Magnetization steps of spins 3/2 on a ring of 4 diamonds

All 12 sites have spin s = 3/2. H = Σ J Sᵢ·Sⱼ over 20 bonds:
J = 3 on 2–3, 5–6, 8–9, 11–12
J = 1 on 1–2, 1–3, 1–11, 1–12, 2–4, 3–4, 4–5, 4–6, 5–7, 6–7, 7–8, 7–9, 8–10, 9–10, 10–11, 10–12
Bound the lowest energy E(S) of each total spin. With M the total Sᶻ, which M are provably the ground state's in H − hM?

Bounds on E(S) are rounded outwards (lower ones down, upper ones up). Gaps, steps and percentages come from the printed numbers.

The polarized state has E(18) = 16×2.25 + 4×6.75 = 63. A magnon Σ uᵢS⁻ᵢ lowers this by ε if εuᵢ = Σⱼ J sⱼ(uᵢ − uⱼ). Here Σⱼ J sⱼ is 6 on {1,4,7,10} and 7.5 on {2,3,5,6,8,9,11,12}, which leads to ε(ε − 3)(ε − 6)(ε − 9)(ε − 12)⁴(ε² − 9ε + 9)² = 0. The largest ε is 12 (4-fold). With each spin split into 2s spins 1/2, magnons are bosons whose hard cores and SᶻSᶻ repulsion (J > 0) only raise the energy, so E(18 − k) ≥ 63 − 12k, and ε is the saturation field. A mode with this ε has u = 1 on {2} and −1 on {3}, and 0 elsewhere. Others live on {5,6}, {8,9} and {11,12}. No bond joins these sets, so the bound is attained for k ≤ 4, and M jumps by at least 4 at h = 12.

For S = 6, split H − 3M into solvable pieces and their symmetry images, whose minima add up to a lower bound. S(A) sums the spins on the sites A, and a ⊗ b → c gives the sizes of two spins and of their sum. M′ is a piece's own M:
  S₂·S₃ is least at 3/2 ⊗ 3/2 → 0: −3.75; likewise S₅·S₆, S₈·S₉ and S₁₁·S₁₂
  0.5 S(1,2,3)² − 1.5M′ is least at spin 1/2: 0.5×0.75 − 1.5×(1/2) = −0.375 [8 images]
Bonds in several pieces get their full J: 3×1 = 3 on 2–3 (and bonds equivalent by symmetry). The pieces' fields total 2×1.5 = 3 on every site. Subtract the squares' s(s+1) terms, 45. The sum is −4×3.75 − 8×0.375 − 45 = −63, so at M = S, E(S) ≥ −63 + 3S.

A moment bound minimizes ⟨H⟩ requiring only ⟨O†O⟩ ≥ 0 for spin polynomials O of a given degree (at degree 3, scalars and vectors on connected sites), and that S² acts as S(S+1) in the moments used. From degree 2 it also uses two facts about a sector's lowest state: ⟨[H, Sᵢ·Sⱼ×Sₖ]⟩ = 0, and ⟨[O, [H, O]]⟩ ≥ 0 for O = Σ c Sᵢ·Sⱼ. At S = 6 the sizes are 7 (<0.1 s), 109 (0.1 s) and 327 (0.3 s) moments. Certified bounds on E(S), with the pieces retuned for each S:
S | multiplets | magnons ≥ | pieces ≥ | degree 1 ≥ | degree 2 ≥ | degree 3 ≥ | trial ≤
17 | 11 | 51.00 | 51.00 | 28.37 | 49.87 | 50.96 | 51.00
16 | 66 | 39.00 | 39.00 | 17.56 | 37.49 | 38.93 | 39.00
15 | 286 | 27.00 | 27.00 | 7.49 | 25.87 | 26.94 | 27.00
14 | 989 | 15.00 | 15.00 | −1.82 | 14.99 | 14.99 | 15.00
13 | 2871 | 3.00 | 6.00 | −10.38 | 4.87 | 4.87 | 6.01
12 | 7216 | −9.00 | −3.00 | −18.19 | −4.51 | −4.51 | −2.99
11 | 16,016 | −21.00 | −12.00 | −25.25 | −13.13 | −13.13 | −11.99
10 | 31,812 | −33.00 | −21.00 | −31.57 | −21.01 | −21.01 | −20.99
9 | 57,068 | −45.00 | −27.00 | −37.13 | −28.13 | −28.13 | −26.99
8 | 93,016 | −57.00 | −33.00 | −41.94 | −34.51 | −34.45 | −32.99
7 | 138,216 | −69.00 | −39.00 | −46.00 | −40.13 | −40.07 | −38.99
6 | 187,396 | −81.00 | −45.00 | −49.30 | −45.01 | −45.01 | −44.99
5 | 231,308 | −93.00 | −48.00 | −51.86 | −47.14 | −46.97 | −45.99
4 | 258,192 | −105.00 | −51.00 | −53.67 | −48.46 | −48.20 | −46.99
3 | 256,816 | −117.00 | −54.00 | −54.71 | −48.98 | −48.78 | −47.73
2 | 220,286 | −129.00 | −57.00 | −55.00 | −48.69 | −48.53 | −48.49
1 | 149,226 | −141.00 | −57.00 | −54.49 | −47.93 | −47.55 | −47.18
0 | 52,844 | −153.00 | −57.00 | −52.51 | −47.38 | −47.11 | −46.99

Relative to the spectrum's width, about 63 + 48.49 = 111.49, the worst gaps to the trial energies are 95.1% for magnons (at S = 0), 9.0% for pieces (at S = 0), 20% for degree 1 (at S = 17), 1.4% for degree 2 (at S = 8) and 1.4% for degree 3 (at S = 12).

M = S is lowest wherever its trial energy − hS is below the lower bound − hS′ of every other spin S′. That proves these steps below saturation:
  M = 6 between h = −44.99 + 46.97 = 1.98 and −39 + 44.99 = 5.99
  M = 10 between h = −20.99 + 27 = 6.01 and −12 + 20.99 = 8.99
  M = 14 between h = 15 − 6 = 9 and 27 − 15 = 12
The widest of these, at 1/3 of the full M, spans 33% of the saturation field. With the upper and lower bounds swapped, the same test shows that S = 0 and 1 are never lowest at any h ≥ 0. The table leaves M = 2, 3, 4, 5, 7, 8, 9, 11, 12 and 13 undecided.